Ten quantum particles joined as a tree with six leaves: bounds from springs

Ten distinguishable particles of mass 1 move in the one-dimensional continuum at zero total momentum. They are bonded along 1–2, 1–3, 1–4, 2–5, 2–8, 2–10, 5–6, 5–7, 8–9, and H = Σpᵢ²/2mᵢ + Σ_bonds v(r), with ħ = 1. Bound the ground-state energy E for v = √r and v = r.

Bounds are rounded outwards (lower ones down, upper ones up), and the constants in their formulas in the safe direction. Percentages come from the printed numbers.

If the kinetic energy is at least Σap², with each p conjugate to its bond, then E is at least the sum of the lowest levels e(a) of ap² + v. The naive split divides each particle's 1/2m equally among its bonds. Any springs kr²/2 on the bonds give a split that wastes nothing: if their ground state has ⟨r²⟩ = (1/2)D on a bond, then a = kD²/2 and p = Σₗ⟨rₗ·r⟩pₗ/⟨r²⟩ (optimized Hall–Post). In the tables D, a and e are rounded down in turn, and sums count each bond of a row. For k = 1 the normal modes' z = ω² solve (z − 1)²(z² − 4z + 1)(z⁵ − 12z⁴ + 49z³ − 82z² + 52z − 10) = 0, and are 0.268, 0.343, 0.748, 1, 1, 2.23, 3.17, 3.73, 5.50, so Σω = ΣD ≈ 11.52.
bonds | naive a | D | a
1–2, 2–5 | 1/6 + 1/8 = 7/24 | 1.17301 | 0.68797
1–3, 1–4, 5–6, 5–7 | 1/6 + 1/2 = 2/3 | 1.32476 | 0.87749
2–8 | 1/8 + 1/4 = 3/8 | 1.22414 | 0.74925
2–10 | 1/8 + 1/2 = 5/8 | 1.29961 | 0.84449
8–9 | 1/4 + 1/2 = 3/4 | 1.35270 | 0.91489

For v = √r, scaling gives e(a) ≥ 1.05961 a^(1/5). The best springs obey k ∝ 1/D^(3/4), solved by iteration (0.1 s) and rounded.
bond | naive e | e at k = 1 | tuned k | D | a | e
1–2 (×2) | 0.8281 | 0.98324 | 1 | 1.18230 | 0.69891 | 0.98634
1–3 (×4) | 0.9770 | 1.03227 | 0.88 | 1.40852 | 0.87292 | 1.03119
2–8 | 0.8708 | 1.00016 | 0.96 | 1.25306 | 0.75367 | 1.00134
2–10 | 0.9645 | 1.02438 | 0.9 | 1.36521 | 0.83870 | 1.02298
8–9 | 1.0003 | 1.04092 | 0.85 | 1.46221 | 0.90867 | 1.03950
Summing over bonds gives E ≥ 8.3998 (naive), 9.16102 (k = 1) and 9.16126 (tuned k). Parabolas α + 0.618 kr²/2 that touch v lie above it, so envelope theory gives Σα + (1/2)Σω ≤ 6.4849 + 5.4986 × √0.618, and E ≤ 10.8076. A Gaussian with variances sD has ⟨H⟩ ≤ 1.3747/s + 7.9602 s^(1/4), so E ≤ 9.2407 at s = 0.744. Write it as exp(−ρ²/4s). Any function of this hyperradius ρ sees at most −0.61098∇² + 4.6943 √ρ in 9 dimensions, the operator that reproduces those terms, so E ≤ 9.2245. On a tree, a product of two-body ground states has no cross terms, so E ≤ 9 e(1) ≤ 9.5366, as e(1) ≤ 1.05962.
Thus 9.16126 ≤ E ≤ 9.2245. Relative to the best upper bound, the three splits fall short by 8.9%, 0.69% and 0.69%, and the envelope misses by 17%. Tuning the springs closes under 1% of the gap left at k = 1.

For v = r, scaling gives e(a) ≥ 1.01879 a^(1/3). The best springs obey k ∝ 1/√D, solved by iteration (0.1 s) and rounded.
bond | naive e | e at k = 1 | tuned k | D | a | e
1–2 (×2) | 0.6756 | 0.89937 | 1 | 1.17848 | 0.69440 | 0.90216
1–3 (×4) | 0.8899 | 0.97536 | 0.93 | 1.37171 | 0.87493 | 0.97441
2–8 | 0.7346 | 0.92532 | 0.97 | 1.24444 | 0.75108 | 0.92607
2–10 | 0.8710 | 0.96297 | 0.94 | 1.33785 | 0.84122 | 0.96173
8–9 | 0.9256 | 0.98902 | 0.91 | 1.41548 | 0.91163 | 0.98784
Summing over bonds gives E ≥ 7.4420 (naive), 8.57749 (k = 1) and 8.57760 (tuned k). Parabolas α + 1.42 kr²/2 that touch v lie above it, so envelope theory gives Σα + (1/2)Σω ≤ 3.3433 + 5.6063 × √1.42, and E ≤ 10.0240. A Gaussian with variances sD has ⟨H⟩ ≤ 1.4016/s + 8.2326 √s, so E ≤ 8.6232 at s = 0.488. Functions of its hyperradius see at most −0.62294∇² + 2.8214 ρ in 9 dimensions, so E ≤ 8.6132. On a tree, a product of two-body ground states has no cross terms, so E ≤ 9 e(1) ≤ 9.1692, as e(1) ≤ 1.0188.
Thus 8.57760 ≤ E ≤ 8.6132. Relative to the best upper bound, the three splits fall short by 14%, 0.41% and 0.41%, and the envelope misses by 16%. Tuning the springs closes under 1% of the gap left at k = 1.